The mean square radius and contact density of an exciton in Haken's polaron potential, for l = 0

One particle moves in the 3D continuum with H = −½∇² + V, where V = −1/r − exp(−r/2)/(6r) − exp(−r)/(6r). Its lowest state with angular momentum l = 0 is ψ, with energy E₀. Enclose the mean square radius ⟨r²⟩ and the contact density 2π|ψ(0)|², using trial functions that are exp(−κr) times a polynomial of n terms. Bounds are rounded outwards. Widths are taken from the printed bounds; other table entries, intermediate steps and diagnostics use unrounded values.

The bound τ is rounded up, except where it multiplies another number. The table's energies E and the margin after “within” are rounded up too.

The exponentials are at most 1, so V ≥ −4/(3r), and the second l = 0 level is at least that Coulomb problem's, β = −2/9.

Take the radial trial function φ = g = exp(−4r/3). Averages over the density g²r² are [rᵏ exp(−μr)] = (256/27)(k + 2)!/(8/3 + μ)^(k + 3). Hφ = hg, with h = 1/(3r) − 8/9 − exp(−r/2)/(6r) − exp(−r)/(6r). So E = [h] = 4/9 − 8/9 − 512/3249 − 128/1089 = −282884/393129 ≈ −0.71957, and [h²] ≈ 0.518860, which before rounding leaves the variance σ² ≈ 0.0010784. By Temple and Eckart, φ's angle to ψ has tan θ ≤ τ = σ/(β − E) = 0.032838/0.49735 ≈ 0.06603.

A small angle alone does not bound an unbounded A. But expanding ⟨ψ|A|φ⟩ about either state shows that their means differ by at most τ(Δ + Δ_ψ), where Δ and Δ_ψ are the standard deviations of A in φ and ψ. For A = r², φ has ⟨A⟩ = 27/16 ≈ 1.688 and ⟨A²⟩ = 3645/512, so Δ = 2.067. The gap limits ψ's spread: Aψ's excited part has the energy ½⟨A′²⟩, so Δ_ψ² ≤ ⟨A′²⟩/(2(β − E)) = 4.021⟨r²⟩. The unknown X = ⟨r²⟩ then obeys X ≤ 1.824 + 0.1324√X, so X ≤ 2.012. From below, A ≥ 0 is enough (Weinhold): ⟨A⟩ ≥ ⟨ψ|A|φ⟩²/1.688 ≥ (1.688 − 0.06603×2.067)²/(1.688(1 + τ²)) ≈ 1.419.

Schwinger's identity gives 2π|ψ(0)|² = ⟨V′⟩, so take A = V′ = 1/r² + (1/(6r²) + 1/(12r)) exp(−r/2) + (1/(6r²) + 1/(6r)) exp(−r), which lies between 0 and 4/(3r²) ≤ 32T/3 by Hardy's inequality. For l = 0, the kinetic energy T obeys T/2 − 4/(3r) ≥ −16/9, so T ≤ 2(H + 16/9). The error δ = φ − ψ cos θ has ‖δ‖² ≤ τ²/(1 + τ²) = 0.004342 and, by Temple, ⟨δ|H − E₀|δ⟩ = E − E₀ ≤ σ²/(β − E) = 0.00217. So ⟨δ|T|δ⟩ ≤ 2(0.00217 + 0.00434×1.058) ≈ 0.0136. In φ, ⟨A⟩ = 5521760/1179387 ≈ 4.682, and since √⟨A⟩ is a norm, cos θ √⟨A⟩ in ψ is within 0.380 of 2.164. That gives [3.18, 6.50] for 2π|ψ(0)|².

Each row takes the round κ with the least τ, in a range set by a numerical estimate of ⟨r⟩, with round coefficients up to n = 2 and Ritz vectors beyond, all evaluated in exact rationals. The times leave out the search:
n | κ | ms | E | σ | τ | ⟨r²⟩ in φ | in ψ | ⟨V′⟩ in φ | in ψ
1 | 4/3 | 0.6 | −0.719570 | 0.0328 | 0.0661 | 1.688 | [1.41, 2.02] | 4.682 | [3.18, 6.50]
2 | 4/3 | 2 | −0.720196 | 0.0250 | 0.0502 | 1.738 | [1.52, 1.99] | 4.544 | [3.39, 5.88]
3 | 7/5 | 3 | −0.720631 | 0.00294 | 0.00591 | 1.845 | [1.818, 1.876] | 4.417 | [4.27, 4.57]
4 | 7/5 | 4 | −0.720631 | 0.00241 | 0.00485 | 1.845 | [1.822, 1.870] | 4.418 | [4.30, 4.54]
6 | 3/2 | 9 | −0.720631 | 0.000136 | 0.000274 | 1.8454 | [1.8441, 1.8468] | 4.418 | [4.411, 4.426]
8 | 8/5 | 16 | −0.720631 | 1.03×10⁻⁵ | 2.06×10⁻⁵ | 1.84538 | [1.84528, 1.84549] | 4.4185 | [4.4179, 4.4190]

The last intervals are 0.011% and 0.025% of their middles wide. Finite differences (uncertified) give ⟨r²⟩ = 1.845 and 2π|ψ(0)|² = 4.418, and the rest of the spectrum from −0.147, so β keeps 87% of the gap. The worked φ's true tan θ is 0.036, against 0.067. For ⟨r²⟩, the true Δ_ψ is 2.30, against the last row's bound of 2.73. The worked φ's own value at the origin would give 4.741, and its ⟨V′⟩ is 4.682.